Foreseeing from small pieces where a 2-RDM bound needs help: 10 electrons in 8 orbitals of the singlet [C]=[SiH]OC with its Si–O bond stretched to 2.95 Å

The singlet C₂H₄OSi (SMILES [C]=[SiH]OC, with its heavy atoms numbered from the left), with its Si–O bond stretched from 1.63 to 2.95 Å. Its heavy atoms lie in the xy plane. Bond lengths in Å: C1–Si 1.77. We keep 10 electrons in 8 localized RHF/6-31G orbitals, and freeze the other 28. Filled in the mean field: 1 = sp(O), 2 = sp(C1), 3 = pz(O), 4 = πz(C1–Si), 5 = σ(Si–O). Empty: 6 = σ*(Si–O), 7 = πz*(C1–Si), 8 = p(C1).

H = Σ h_pq E_pq + ½ Σ (pq|rs)(E_pq E_rs − δ_qr E_ps), where E_pq = a_p†a_q + b_p†b_q, and a and b annihilate up and down electrons. Our bounds are for this finite model, defined by these rounded integrals, with h_pq = h_qp, (pq|rs) = (qp|rs) = (rs|pq) and all others zero. Repulsion integrals under 8 were replaced by their mean field. All energies are in millihartree.
h11 = −4622, h22 = −2753, h33 = −4112, h44 = −2443, h55 = −3640, h66 = −2744, h77 = −2278, h88 = −2637, h12 = −1, h15 = −158, h16 = 84, h18 = 20, h25 = −34, h26 = 34, h34 = −6, h37 = −91, h47 = −215, h56 = 721, h58 = −148, h68 = 173
(11|11) = 870, (11|22) = 122, (11|33) = 727, (11|44) = 146, (11|55) = 541, (11|66) = 350, (11|77) = 156, (11|88) = 143, (22|22) = 623, (22|33) = 123, (22|44) = 393, (22|55) = 164, (22|66) = 198, (22|77) = 382, (22|88) = 553, (33|33) = 765, (33|44) = 145, (33|55) = 527, (33|66) = 335, (33|77) = 154, (33|88) = 143, (44|44) = 376, (44|55) = 193, (44|66) = 249, (44|77) = 366, (44|88) = 399, (55|55) = 492, (55|66) = 348, (55|77) = 203, (55|88) = 188, (66|66) = 347, (66|77) = 263, (66|88) = 225, (77|77) = 374, (77|88) = 384, (88|88) = 602
(13|13) = 120, (15|15) = 70, (16|16) = 33, (24|24) = 48, (27|27) = 52, (28|28) = 98, (35|35) = 29, (36|36) = 11, (46|46) = 8, (47|47) = 120, (48|48) = 17, (56|56) = 122, (58|58) = 20, (67|67) = 10, (78|78) = 15
(11|15) = −14, (11|18) = −25, (11|25) = 12, (11|26) = −14, (11|37) = 22, (11|47) = −23, (11|56) = −205, (11|58) = 72, (11|68) = −37, (22|18) = 12, (22|26) = 14, (22|47) = 166, (22|56) = 28, (22|58) = −59, (22|68) = 24, (33|15) = 11, (33|16) = −10, (33|18) = −17, (33|25) = 12, (33|26) = −13, (33|37) = 23, (33|47) = −20, (33|56) = −197, (33|58) = 68, (33|68) = −35, (44|16) = −8, (44|18) = 8, (44|26) = 10, (44|47) = 65, (44|56) = 47, (44|58) = −33, (44|68) = 14, (55|15) = 36, (55|16) = −25, (55|26) = −11, (55|37) = 12, (55|47) = −24, (55|56) = −130, (55|58) = 53, (55|68) = −22, (66|15) = 18, (66|16) = −15, (66|47) = −40, (66|56) = −14, (66|58) = 22, (77|16) = −8, (77|26) = 9, (77|47) = 46, (77|56) = 50, (77|58) = −28, (77|68) = 17, (88|18) = 12, (88|26) = 16, (88|47) = 148, (88|56) = 30, (88|58) = −64, (88|68) = 22
(13|35) = 17, (15|16) = −46, (15|18) = 13, (16|18) = −8, (24|27) = 49, (25|28) = −13, (25|56) = −9, (26|28) = 8, (26|47) = 8, (35|36) = −17, (37|56) = −9, (46|67) = −8, (47|56) = −14, (47|58) = −27, (48|78) = 15, (56|58) = −28, (56|68) = 21

We want to raise a lower bound on the energy E of the lowest singlet. In a large molecule, trying every condition would be too slow. Can small pieces of it, as in the method of increments, tell us which to add? The variational 2-RDM (two-electron reduced density matrix) lower bound, or bootstrap, is a semidefinite program. Its unknowns are the one- and two-body moments (expectation values), and it minimizes ⟨H⟩ under conditions that the true state meets. The moments that it finds, the minimizer, need not be those of any state. They can be taken real, and averaged over spin rotations and the changes of orbitals' signs that leave H unchanged. We start with the sum rules ⟨N⟩ = 10, ⟨E_pq N⟩ = 10⟨E_pq⟩ and ⟨S²⟩ = 0, and with ⟨O†O⟩ ≥ 0 for every O that removes two electrons (the P condition), adds two (Q) or moves one (G). At each step we try several further conditions, and keep the cheapest that gains at least nine tenths as much as the best.

For orbital 1, say, α1 = a1†a1, β1 = b1†b1, α1′ = 1 − α1, n1 = E11, m1 = 2 − n1, S1 is its spin, and z1, s1 and d1 project on zero, single and double occupation. A configuration lists the number of electrons in each orbital. The upper bound comes from a trial state, here the lowest singlet eigenvector, at −20331.821. Its main configurations, with their weights rounded down, are 22222000 70.1%, 22220200 6.3%, 22202020 4.3%, 22221001 4.1%, 22220101 3.4%, 22221100 2.2%. Numbers are computed in floating point unless they are called proved. Proved bounds are rounded outwards. Unproved energies and gains can be off by 1 in their last digit, as we round them so that they add up. Working uses the printed numbers, an expectation value given without working uses the unrounded moments, and a 0 may be a small number rounded.

We group each empty orbital with the filled one with which it has the largest exchange integral (pq|pq), which gives {1}, {2,8}, {3}, {4,7} and {5,6}. A piece is a few of these groups, with the other orbitals frozen at their mean-field occupations. P, Q and G are exact for two electrons or two holes, so the error starts with pairs of groups. We compare them with the lowest singlet of each such piece that has two to four empty orbitals.
piece | filled orbitals | largest integral that excites both | gap
{2,4,7,8} | sp(C1) and πz(C1–Si) | none | 0.845
{2,5,6,8} | sp(C1) and σ(Si–O) | none | 0.561
{4,5,6,7} | πz(C1–Si) and σ(Si–O) | (47|56) = −14 | 0.414
If these errors simply added, the whole bound's would be 1.820.

Step 1. P, Q and G give −20351.113, which leaves a gap of 19.292. We show a few of the moments, rounded, in units of 10⁻³. We mostly pick ones that differ a lot from the trial state's, or that a test below depends on.
moment | meaning | trial state | minimizer
m4 | holes in πz(C1–Si) | 138 | 243
n8 | electrons in p(C1) | 181 | 324
z2 | sp(C1) empty | 28 | 53
m5n6 | holes in σ(Si–O) times electrons in σ*(Si–O) | 405 | 482
m5n8 | holes in σ(Si–O) times electrons in p(C1) | 188 | 291
S2·S8 | spin correlation of sp(C1) and p(C1) | 1 | 12
E74 | an electron from πz(C1–Si) to πz*(C1–Si) | −112 | −146
Against the trial state, the minimizer changes the terms of H that move no electrons by +48.48. Among the others, it saves most on moving an electron from πz(C1–Si) to πz*(C1–Si) (−23.62), then an electron from σ*(Si–O) to p(C1) (−14.14).
With K = n6 + n7 + n8 electrons excited, ⟨K(K − 1)⟩/⟨K⟩ would be 1 for double excitations alone. It is 1.08 in the trial state and 1.53 in the minimizer, whose excitations come in larger bunches.

To find the numbered tests, we scan thousands of simple inequalities at the minimizer, and pick a few that it breaks, favouring short ones with a large estimated gain.

(1) An odd number of electrons in σ(Si–O), σ*(Si–O) and p(C1) leaves a net spin. With Y = m5 − n6 − n8 + 1 and T = S5 + S6 + S8, Y + 2Tz is odd, so its square is at least 1, and averaging over rotations gives 3Y² + 4T² ≥ 3.
⟨Y²⟩ = ⟨1 + 3 m5 − n6 − n8 + 2 z5 + 2 d6 + 2 d8 − 2 m5n6 − 2 m5n8 + 2 n6n8⟩ = 1000 + 3(400) − 317 − 324 + 2(121) + 2(88) + 2(46) − 2(482) − 2(291) + 2(131) = 785
⟨T²⟩ = ⟨¾ s5 + ¾ s6 + ¾ s8 + 2 S5·S6 + 2 S5·S8 + 2 S6·S8⟩ = ¾(157) + ¾(142) + ¾(233) + 2(−13) + 2(−75) + 2(−80) = 63
⟨3Y² + 4T² − 3⟩ = 3(785) + 4(63) − 3000 = −393, which is impossible. The trial state gives 7.1.

(2) The spin of p(C1) can couple to sp(C1) only while that holds one electron, and S2·S8 is −¾ in a singlet and ¼ in a triplet. So S2·S8 ≤ ¼ s2.
⟨¼ s2 − S2·S8⟩ = ¼(25) − 12 = −5.75, which is impossible. The trial state gives 0.7.

Erdahl's T2 condition is ⟨O†O + OO†⟩ ≥ 0 for any sum O of products of a creator followed by two annihilators. The three-body terms cancel. Braces limit O to some orbitals. Doublet or quartet limits O to that spin. We can ask that a few orbitals have a positive reduced density matrix, with only the electron numbers and spins that the other orbitals can complete. Its higher moments are new unknowns, shared with any other condition on those orbitals.
A condition's cost is its number of Lagrange multipliers: one for an equation or inequality, and r(r + 1)/2 for each spin block with r rows, which makes 6304 for P, Q and G. Its gain is the rise in the bound when we add it and solve again. Its gain in its piece is defined in the same way, for the piece made of its own orbitals, with the conditions kept so far that lie there.
condition | cost | gain in its piece | gain
quartet T2 on {2,4,7,8} | 300 | 0.701 | 2.835
quartet T2 on {2,5,6,8} | 300 | 0.534 | 1.447
quartet T2 on {4,5,6,7} | 300 | 0.338 | 1.150
density matrix of {2,4,7,8} | 902 | 0.845 | 8.422
density matrix of {2,5,6,8} | 902 | 0.561 | 5.228
density matrix of {4,5,6,7} | 902 | 0.414 | 3.713
We keep the density matrix of {2,4,7,8}, and the gap falls to 10.870.

Step 2. The unit is now 10⁻⁴.
moment | meaning | trial state | minimizer
m3n7 | holes in pz(O) times electrons in πz*(C1–Si) | 13 | 272
m4n6 | holes in πz(C1–Si) times electrons in σ*(Si–O) | 314 | 1425
S3·S7 | spin correlation of pz(O) and πz*(C1–Si) | −8 | −124
S4·S5 | spin correlation of πz(C1–Si) and σ(Si–O) | −19 | −214
E86 | an electron from σ*(Si–O) to p(C1) | −1368 | −1847
⟨K(K − 1)⟩/⟨K⟩ is 1.38, against 1.08 in the trial state.

T1 is like T2, but for products of three annihilators. The negative eigenvalues of the whole T1 matrix, over spin orbitals, add up to −6932 in those units, with most weight on products of the orbitals 248 (7%), 567 (7%), 278 (7%) and 456 (7%). Those of T2 add up to −23963, led by 5†47 (3%), 4†56 (3%), 6†78 (3%) and 7†28 (3%).

(3) This tests the amplitude for moving an electron from πz(C1–Si) to πz*(C1–Si) with the T2 operators u = b7†a4a7, v = b3†a3a4 and w = b6†a6a7, writing (u,v) for ⟨u†v + vu†⟩.
(u,u) = ⟨α4α7β7′ + α4′α7′β7⟩ = ⟨½ n7 − d7 + ⅔ S4·S7⟩ = ½(1627) − 577 + ⅔(−269) ≈ 57
(v,v) = ⟨α3β3′α4 + α3′β3α4′⟩ = ⟨½ m3 − z3 + ⅔ S3·S4⟩ = ½(225) − 2 + ⅔(−52) ≈ 76
(w,w) = ⟨α6β6′α7 + α6′β6α7′⟩ = ⟨½ n6 − d6 + ⅔ S6·S7⟩ = ½(2860) − 902 + ⅔(58) ≈ 567
(u,v) = ⟨a3†b7†b3a7⟩ = ⟨−⅔ S3·S7⟩ = −⅔(−124) ≈ 83
(u,w) = ⟨−a6†b7†b6a4⟩ = ⟨−⅙ E74n6 − ⅓ E64E76⟩ = −⅙(−151) − ⅓(436) ≈ −120
(v,w) = 0
For O = 5u − 4v + w, (O,O) = 25(57) + 16(76) + 567 − 40(83) + 10(−120) − 8(0) = −1312, which is impossible. The trial state gives 338.

(4) An odd number of electrons in sp(C1), pz(O), πz(C1–Si) and πz*(C1–Si) leaves a net spin. With Y = m2 + m3 + m4 − n7 − 1 and T = S2 − S3 − S4 − S7, Y + 2Tz is odd, so 3Y² + 4T² ≥ 3.
⟨Y²⟩ = ⟨1 − m2 − m3 − m4 + 3 n7 + 2 z2 + 2 z3 + 2 z4 + 2 d7 + 2 m2m3 + 2 m2m4 − 2 m2n7 + 2 m3m4 − 2 m3n7 − 2 m4n7⟩ = 10000 − 833 − 225 − 1974 + 3(1627) + 2(358) + 2(2) + 2(653) + 2(577) + 2(30) + 2(236) − 2(428) + 2(103) − 2(272) − 2(2653) = 9061
⟨T²⟩ = ⟨¾ s2 + ¾ s3 + ¾ s4 + ¾ s7 − 2 S2·S3 − 2 S2·S4 − 2 S2·S7 + 2 S3·S4 + 2 S3·S7 + 2 S4·S7⟩ = ¾(117) + ¾(221) + ¾(669) + ¾(474) − 2(4) − 2(−7) − 2(−4) + 2(−52) + 2(−124) + 2(−269) ≈ 235
⟨3Y² + 4T² − 3⟩ = 3(9061) + 4(235) − 30000 = −1877, which is impossible. The trial state gives 75.

T2′ extends T2 by letting each of its two squares add its own single annihilators, on any of the same orbitals, to O.
condition | cost | gain in its piece | gain
T1 on {2,4,7,8} | 220 | 0.000 | 0.000
T1 on {2,5,6,8} | 220 | 0.534 | 1.515
quartet T2 on {4,5,6,7} | 300 | 0.338 | 0.310
density matrix of {2,5,6,8} | 902 | 0.561 | 3.569
density matrix of {4,5,6,7} | 902 | 0.414 | 1.702
T1 on {2,4,5,6,7,8} | 2695 | 4.242 | 4.183
T2′ on {2,4,7,8} | 2928 | 0.000 | 0.000
We keep T1 on {2,4,5,6,7,8}, and the gap falls to 6.687.

Step 3.
moment | meaning | trial state | minimizer
m3 | holes in pz(O) | 13 | 164
m4 | holes in πz(C1–Si) | 1383 | 1733
n8 | electrons in p(C1) | 1810 | 2261
E74 | an electron from πz(C1–Si) to πz*(C1–Si) | −1123 | −1167
E86 | an electron from σ*(Si–O) to p(C1) | −1368 | −1664

From here on, if no candidate gains much, we also try T2′ on one or two pieces of three groups, which we pick by an estimate on the whole molecule.
condition | cost | gain in its piece | gain
quartet T2 on {4,5,6,7} | 300 | 0.338 | 0.000
T1 on {2,3,4,7,8} | 875 | 0.000 | 0.037
density matrix of {2,5,6,8} | 902 | 0.561 | 0.886
quartet T2 on {2,3,5,6,8} | 1275 | 0.490 | 0.134
T2′ on {2,5,6,8} | 2928 | 0.561 | 0.156
T2′ on {1,2,5,6,8} | 10455 | 0.824 | 0.420
T2′ on {2,4,5,6,7,8} | 30201 | 2.458 | 3.873
The last addition has cut the gain of quartet T2 on {4,5,6,7} from 0.310 to 0.000. We keep T2′ on {2,4,5,6,7,8}, and the gap falls to 2.814.

At three of the three steps, a condition with the largest gain in its piece also gained most in the whole. These three additions cost 33798. Leaving out each addition in turn would lose 0.066, 0.174 and 3.873. For comparison, P, Q and G would leave 7.314 with all of T1 at a cost of 15792, or 1.846 with all of T2′ at a cost of 164856.

For the conditions that we kept, the Lagrange multipliers write H as a constant plus terms with nonnegative expectation values (a sum-of-squares certificate, too long to print). Rounding them and the trial state, checking in exact arithmetic and rounding the result outwards proves −20334.635 ≤ E ≤ −20331.820.
Evaluating the certificate in the trial state shows where the remaining gap is, rounded so as to add up: 0.042 in P, 0.340 in Q, 0.876 in G, 0.214 in the density matrix of {2,4,7,8}, 0.071 in T1 on {2,4,5,6,7,8} and 1.271 in T2′ on {2,4,5,6,7,8}.